Weighted clusters for the spin-1/2 ring-exchange model on the frustrated bilayer triangular lattice, J = (0.4, 0.2, 1), K = 0.2

Spins 1/2 sit on the infinite frustrated bilayer triangular lattice. Its 2D cell has two sites (A1, A2), and A1(1,0) is A1 shifted by (1,0) cells. Each cell's 13 bonds form three symmetry classes:
class 1, J₁ = 0.4: A1–A1(1,0), A1–A1(0,1), A1–A1(1,−1), A2–A2(1,0), A2–A2(0,1), A2–A2(1,−1) (in a layer, making separate nets)
class 2, J₂ = 0.2: A1–A2 (rungs, making dimers)
class 3, J₃ = 1: A1–A2(1,0), A1–A2(−1,0), A1–A2(0,1), A1–A2(0,−1), A1–A2(1,−1), A1–A2(−1,1) (diagonals between the layers, making a connected net)
H = Σ J Sᵢ·Sⱼ + K Σ R counts each bond once, with K = 0.2 and ħ = 1. Each cell has a term R on the rings A1–A1(0,1)–A1(0,2)–A2(0,1), A1–A1(1,−1)–A1(2,−2)–A2(1,−1), A1–A1(1,0)–A1(2,0)–A2(1,0), A1–A2(−1,0)–A2–A2(1,0), A1–A2(−1,1)–A2–A2(1,−1) and A1–A2(0,−1)–A2–A2(0,1). It is the cyclic permutation of the four spins plus its inverse. Bound the ground-state energy per site, e.

Bounds are rounded outwards (lower ones down, upper ones up), and a tiny safety margin can shift even round values. Gaps and percentages come from the printed numbers.

Let c₁, c₂, c₃ be the means of ⟨S·S⟩ over each class and r that of ⟨R⟩ over the rings. Then e = 1.2 c₁ + 0.1 c₂ + 3c₃ + 0.6 r. One bond has S·S = −3/4, 1/4 at total spin 0, 1, with levels −0.3, 0.1 in class 1; −0.15, 0.05 in class 2; −0.75, 0.25 in class 3. R lies between −2 and 2. Term by term, e ≥ −3 × 0.3 − (1/2) × 0.15 − 3 × 0.75 − 3 × 0.4 = −4.4250.

Any state bounds e from above. These repeat a unit along the given cell vectors, perhaps with commuting or disjoint gates on top, so that interval arithmetic can evaluate them on the infinite lattice.
optimized unit | repeated by | e ≤
six unentangled spins | (1,1) (1,−2) | −0.5260
one 16-site cluster | (2,−2) (1,3) | −0.7418
one 16-site cluster joined by four 4-site gates | (2,−2) (1,3) | −0.8338

For Anderson's cluster bound, spread one cell's total couplings, 2.4 for c₁, 0.2 for c₂, 6 for c₃ and 1.2 for r, over the matching terms in a cluster, to make an operator W. Averaged over its symmetry copies, ⟨W⟩ = 2e in the ground state, so e ≥ λ/2 for its lowest eigenvalue λ. The weights can be tuned, and other terms added with weights that cancel over equivalent places, since neither changes that average. These are six of 50 clusters tried with tuned weights, each the best trade-off of bound and simplicity in its size range, except IV, picked as a weaker contrast:
I, a tetrahedron with two of its 20 neighbours: A1, A2, A2(1,0), A2(0,1), A2(1,−1), A2(−1,1)
II, A1 with seven of its 13 neighbours: A1, A2, A1(1,0), A1(−1,0), A1(0,1), A1(0,−1), A1(1,−1), A1(−1,1)
III, a 5-site simplex with six of its 19 neighbours: A1, A2, A1(1,0), A2(1,0), A2(0,1), A1(0,1), A2(1,−1), A2(1,1), A2(−1,1), A2(0,2), A2(−1,2)
IV, a 6-site simplex with six of its 18 neighbours: A1, A2, A1(1,0), A1(0,1), A2(1,0), A2(0,1), A1(1,1), A1(1,−1), A1(−1,1), A2(1,1), A2(1,−1), A2(−1,1)
V, a 5-site simplex with eight of its 19 neighbours: A1, A2, A1(1,0), A2(1,0), A2(0,1), A1(0,1), A2(1,−1), A2(1,1), A2(−1,1), A2(0,2), A2(−1,2), A1(0,2), A1(−1,2)
VI, A1 with its 13 neighbours and two further sites: A1, A1(−1,0), A2, A2(−1,0), A1(0,−1), A1(−1,1), A2(0,−1), A2(−1,1), A1(1,0), A1(0,1), A1(1,−1), A2(0,1), A2(1,−1), A2(1,0), A1(1,−2), A1(−1,2)

The table has certified lower bounds on e, with the number of free weights in brackets. The gap is from a row's best bound to the best trial state's energy, relative to 0.9838, that state's depth below the infinite-temperature energy 0.15.
cluster | sites | bonds by class | equal weights | tuned weights | added pair terms | added four-site terms | gap | seconds
I | 6 | 7+1+4 | −2.1393 | −1.8478 (4) | none free | −1.7651 (10) | 95% | <0.1
II | 8 | 12+1+6 | −1.5378 | −1.4751 (1) | none free | none free | 65% | 0.2
III | 11 | 17+3+14 | −1.4862 | −1.2177 (18) | −1.2118 (25) | not run | 38% | 0.8
IV | 12 | 18+6+18 | −1.5643 | −1.2981 (3) | none free | −1.2529 (27) | 43% | 2
V | 13 | 20+5+20 | −1.3363 | −1.1316 (25) | −1.1231 (37) | not run | 29% | 5
VI | 16 | 28+7+28 | −1.2730 | −1.0681 (21) | −1.0558 (34) | not run | 23% | 44
On VI, tuned weights close 47% of the gap from −1.2730 and added pair terms 2.8%. The 11 sites of III beat the 12 of IV by 0.0411.

Number the sites of IV from 1 to 12. Each row's terms share its weight evenly.
for | terms | equal weight | mean in a ground state of that W | tuned weight
c₁ | 1–3, 1–4, 2–5, 2–6, 3–4, 5–6 | 0.8 | 0.099 | 4.13
c₁ | 1–8, 1–9, 2–11, 2–12, 3–7, 3–8, 4–7, 4–9, 5–10, 5–11, 6–10, 6–12 | 1.6 | 0.067 | −1.73
c₂ | 1–2, 3–5, 4–6 | 0.1 | 0.010 | 1
c₂ | 7–10, 8–11, 9–12 | 0.1 | −0.182 | −0.8
c₃ | 1–5, 1–6, 2–3, 2–4, 3–6, 4–5 | 2 | −0.185 | 5.16
c₃ | 1–11, 1–12, 2–8, 2–9, 3–10, 3–11, 4–10, 4–12, 5–7, 5–8, 6–7, 6–9 | 4 | −0.385 | 0.84
r | 1–12–2–11, 3–11–5–10, 4–12–6–10, 8–3–7–5, 9–1–8–2, 9–4–7–6 | 1.2 | −1.155 | 1.2
Equal weights let c₃ be −0.385 on 1–11 but −0.185 on the equivalent 1–5. Tuning gives these two terms the weights 0.070 and 0.86, and both means become −0.295 in a mixture of the tuned W's lowest states. For total Sᶻ = 0, 1, 2, 3, 4, W's lowest levels are −2.5967, −2.5547, −2.3147, −1.9128, −0.6739, and no other sector goes below the least of them. With these rounded weights, interval Cholesky factorization proves W ≥ −2.5968, so e ≥ −1.2984. The table's −1.2981 comes from a separate certificate, with the weights tuned to seven decimals.

The best lower bound is the table's entry for VI with added pair terms, whose certificate isn't printed. So −1.0558 ≤ e ≤ −0.8338, which is 0.3078 to 0.5298 below the unentangled state's −0.5260. Diagonalizing 18 sites with periods (3,0) (0,3) gives an uncertified −1.0062.
uncertified mean | optimum of cluster VI | best trial state | difference × coefficient in e
c₁ | 0.0644 | 0.1712 | 0.1282
c₂ | −0.0625 | −0.1533 | −0.0091
c₃ | −0.2429 | −0.2807 | −0.1134
r | −0.6636 | −0.3029 | 0.2164
The last column adds up to 0.2221, which differs from cluster VI's gap of 0.2220 owing to rounding.

Retuning cluster V, without added terms, at other values of K gives these bounds, beside its uncertified means:
K | e ≥ | c₁ | c₂ | c₃ | r
−0.4 | −2.0352 | −0.10 | 0.21 | −0.13 | 1.29
−0.2 | −1.2812 | −0.11 | 0.21 | −0.15 | 1.20
0 | −0.7707 | 0.02 | 0.04 | −0.27 | −0.16
0.4 | −1.6654 | −0.01 | −0.09 | −0.17 | −0.96
0.6 | −2.2559 | −0.01 | −0.14 | −0.14 | −1.00
1 | −3.4788 | −0.02 | −0.18 | −0.12 | −1.03
Used as a trial state at another K, the original ground state has energy e + (3r)(K − 0.2), which can't be below that row's bound. Since e ≤ −0.8338, K = 1 gives r ≥ (−3.4788 + 0.8338)/2.4 ≥ −1.103 and K = 0 gives r ≤ (−0.7707 + 0.8338)/(−0.6) ≤ −0.105.